A quantum dot of 19 unit cubes in two layers

Layer 1:
· A B ·
C D E F
G H I J
K · · ·

Layer 2:
· L M ·
· N O P
· Q R S
· · · ·

Layers are stacked along z, with x to the right and y up the page. Bound the lowest eigenvalue λ of the continuum −∇² in the union of A to S, with ψ = 0 on its surface. Which shared faces matter most to the lower bound?

Bounds are rounded outwards (lower ones down, upper ones up). Gaps and losses come from the printed bounds.

Enlarging the dot lowers λ, so the enclosing 4×4×2 box gives λ ≥ π²(1/16 + 1/16 + 1/4) ≥ 3.701. The ball of the same volume 19, with a radius just under 1.6554, lies lower too (Faber–Krahn), so λ ≥ π²/1.6554² ≥ 3.601. Along a wall-to-wall chord of length ℓ, the kinetic energy is at least π²/ℓ² per unit probability. Summed over the axis-parallel chords through a point, 1/ℓ² is 1/16 + 1/9 + 1/4 = 61/144 in D, E, H and I; 1/9 + 1/9 + 1/4 = 17/36 in N, O, Q and R; 1/16 + 1/4 + 1/4 = 9/16 in F and J; 1/9 + 1/4 + 1/4 = 11/18 in A, B, L, M, P and S; 1/16 + 1/9 + 1 = 169/144 in C and G; 1/9 + 1 + 1 = 19/9 in K. So λ ≥ 61π²/144 ≥ 4.180.

A plane section, which costs at least its own lowest level (certified separately), can replace two of the chords. Each cube then pays for its section and for the chord normal to it.

normal | sections and their lower bounds | a cheapest cube | λ ≥
x | ADHLNQ, BEIMOR 3.56; FJPS 4.93; CGK 10.96 | D: 3.56 + π²/16 | 4.17
y | CDEFNOP, GHIJQRS 3.49; ABLM 4.93; K 19.73 | C: 3.49 + π²/9 | 4.58
z | ABCDEFGHIJK 2.26; LMNOPQRS 2.72 | A: 2.26 + π²/4 | 4.72

The inscribed 2×3×2 box ABDEHILMNOQR gives λ ≤ 11π²/18 ≤ 6.032. A better trial state mixes the normalized ground states of three boxes, each extended by zero: u₁ on ABDEHILMNOQR (2×3×2, level 6.032), u₂ on DEFHIJNOPQRS (3×2×2, level 6.032) and u₃ on CDEFGHIJ (4×2×1, level 12.96). Where they overlap, (∫uᵢuⱼ, ∫∇uᵢ·∇uⱼ) is (0.656, 3.06) for u₁u₂; (0.412, 1.73) for u₁u₃; (0.534, 2.97) for u₂u₃. These are rounded to the safe side, and ψ = 10u₁ + 10u₂ + u₃ has ∫ψ² ≥ 351.12 and ∫|∇ψ|² ≤ 1925.36, so λ ≤ 5.484.

Hersch's method gives each shared face its own number p, and adds p∫ψ² over that face to the energy on one side and −p∫ψ² on the other, which changes nothing in total. Each cube then separates into intervals with these Robin coefficients at their ends (∞ at walls), and λ is at least the lowest cube's level. The table gives each interval's two coefficients and its ground state, with rounded constants and coordinates measured within the cube, and adds up the exact levels, each rounded down.

cube | x ends: ground state | y | z | level ≥
A | (∞, −0.2): sin(1.43x) | (−0.9, ∞): sin(0.542(1−y)) | (∞, 0.1): sin(1.63z) | 2.05 + 0.29 + 2.66 = 5.00
B | (0.2, ∞): sin(1.69(1−x)) | (−1.1, ∞): sinh(0.553(1−y)) | (∞, 0): sin(πz/2) | 2.85 − 0.31 + 2.46 = 5.00
C | (∞, −2.9): sinh(2.88x) | (0.8, ∞): sin(1.96(1−y)) | (∞, ∞): sin(πz) | −8.31 + 3.83 + 9.86 = 5.38
D | (2.9, −0.3): sin(0.948x + 0.32) | (0.5, 0.9): cos(1.11y − 0.42) | (∞, 0.2): sin(1.69z) | 0.89 + 1.22 + 2.85 = 4.96
E | (0.3, 1.2): cos(1.10x − 0.27) | (0.4, 1.1): cos(1.12y − 0.34) | (∞, 0): sin(πz/2) | 1.20 + 1.25 + 2.46 = 4.91
F | (−1.2, ∞): sinh(0.790(1−x)) | (0.4, ∞): sin(1.79(1−y)) | (∞, 0): sin(πz/2) | −0.63 + 3.20 + 2.46 = 5.03
G | (∞, −2.2): sinh(2.14x) | (3.8, −0.8): sinh(0.141y + 0.037) | (∞, ∞): sin(πz) | −4.58 − 0.03 + 9.86 = 5.25
H | (2.2, −0.3): sin(0.862x + 0.37) | (∞, −0.5): sin(1.17y) | (∞, 0.2): sin(1.69z) | 0.74 + 1.35 + 2.85 = 4.94
I | (0.3, 0.7): cos(0.945x − 0.31) | (∞, −0.4): sin(1.26y) | (∞, 0): sin(πz/2) | 0.89 + 1.59 + 2.46 = 4.94
J | (−0.7, ∞): sin(0.921(1−x)) | (∞, −0.4): sin(1.26y) | (∞, 0.1): sin(1.63z) | 0.84 + 1.59 + 2.66 = 5.09
K | (∞, ∞): sin(πx) | (∞, −3.8): sinh(3.80y) | (∞, ∞): sin(πz) | 9.86 − 14.42 + 9.86 = 5.30
L | (∞, −0.3): sin(1.35x) | (−0.7, ∞): sin(0.921(1−y)) | (−0.1, ∞): sin(1.50(1−z)) | 1.82 + 0.84 + 2.26 = 4.92
M | (0.3, ∞): sin(1.74(1−x)) | (−1.1, ∞): sinh(0.553(1−y)) | (0, ∞): cos(πz/2) | 3.03 − 0.31 + 2.46 = 5.18
N | (∞, −0.3): sin(1.35x) | (0.5, 0.7): cos(1.04y − 0.45) | (−0.2, ∞): sin(1.43(1−z)) | 1.82 + 1.08 + 2.05 = 4.95
O | (0.3, 1.2): cos(1.10x − 0.27) | (0.4, 1.1): cos(1.12y − 0.34) | (0, ∞): cos(πz/2) | 1.20 + 1.25 + 2.46 = 4.91
P | (−1.2, ∞): sinh(0.790(1−x)) | (0.4, ∞): sin(1.79(1−y)) | (0, ∞): cos(πz/2) | −0.63 + 3.20 + 2.46 = 5.03
Q | (∞, −0.4): sin(1.26x) | (∞, −0.5): sin(1.17y) | (−0.2, ∞): sin(1.43(1−z)) | 1.59 + 1.35 + 2.05 = 4.99
R | (0.4, 0.6): cos(0.956x − 0.40) | (∞, −0.4): sin(1.26y) | (0, ∞): cos(πz/2) | 0.91 + 1.59 + 2.46 = 4.96
S | (−0.6, ∞): sin(1.05(1−x)) | (∞, −0.4): sin(1.26y) | (−0.1, ∞): sin(1.50(1−z)) | 1.10 + 1.59 + 2.26 = 4.95

Hence λ ≥ 4.91, set by E and O, which beats the planes' 4.72. Subdividing tightens this. Each row below uses the optimal p on its grid for the lower bound, and Rayleigh–Ritz with piecewise triquadratic functions for the upper one. Graded parts grow as 1:3:5 from both ends.

parts per side | numbers p | functions | lower | upper | gap/upper | time
1 | 32 | 71 | 4.97 | 5.18 | 4.1% | 20 ms
2 equal | 356 | 855 | 5.036 | 5.133 | 1.9% | 80 ms
4 equal | 3248 | 8207 | 5.078 | 5.124 | 0.90% | 1.1 s
4 graded | 3248 | 8207 | 5.087 | 5.121 | 0.66% | 1.0 s
6 graded | 11412 | 29351 | 5.102 | 5.119 | 0.33% | 10 s

The undivided cubes give 4.974 with optimal p. Here one face at a time is held at p = 0, a plain Neumann cut, and the others are re-optimized.

face | size of its best p | λ ≥ | loss
C–D | 2.97 | 4.819 | 0.155
E–F | 1.22 | 4.844 | 0.130
O–P | 1.21 | 4.846 | 0.128
M–O | 1.16 | 4.847 | 0.127
B–E | 1.15 | 4.850 | 0.124
A–D | 0.85 | 4.924 | 0.050
G–H | 2.27 | 4.930 | 0.044
O–R or E–I | 0.42 | 4.942 | 0.032
L–N | 0.72 | 4.943 | 0.031
D–H | 0.49 | 4.950 | 0.024
I–J or R–S | 0.69 | 4.950 | 0.024
D–E | 0.31 | 4.954 | 0.020
N–Q | 0.50 | 4.956 | 0.018
N–O | 0.28 | 4.958 | 0.016

No other face costs more than the last row. The largest p, 3.85 at G–K, isn't the most needed: its two cubes hold <0.1% of the best trial state, and those of C–D hold 11%.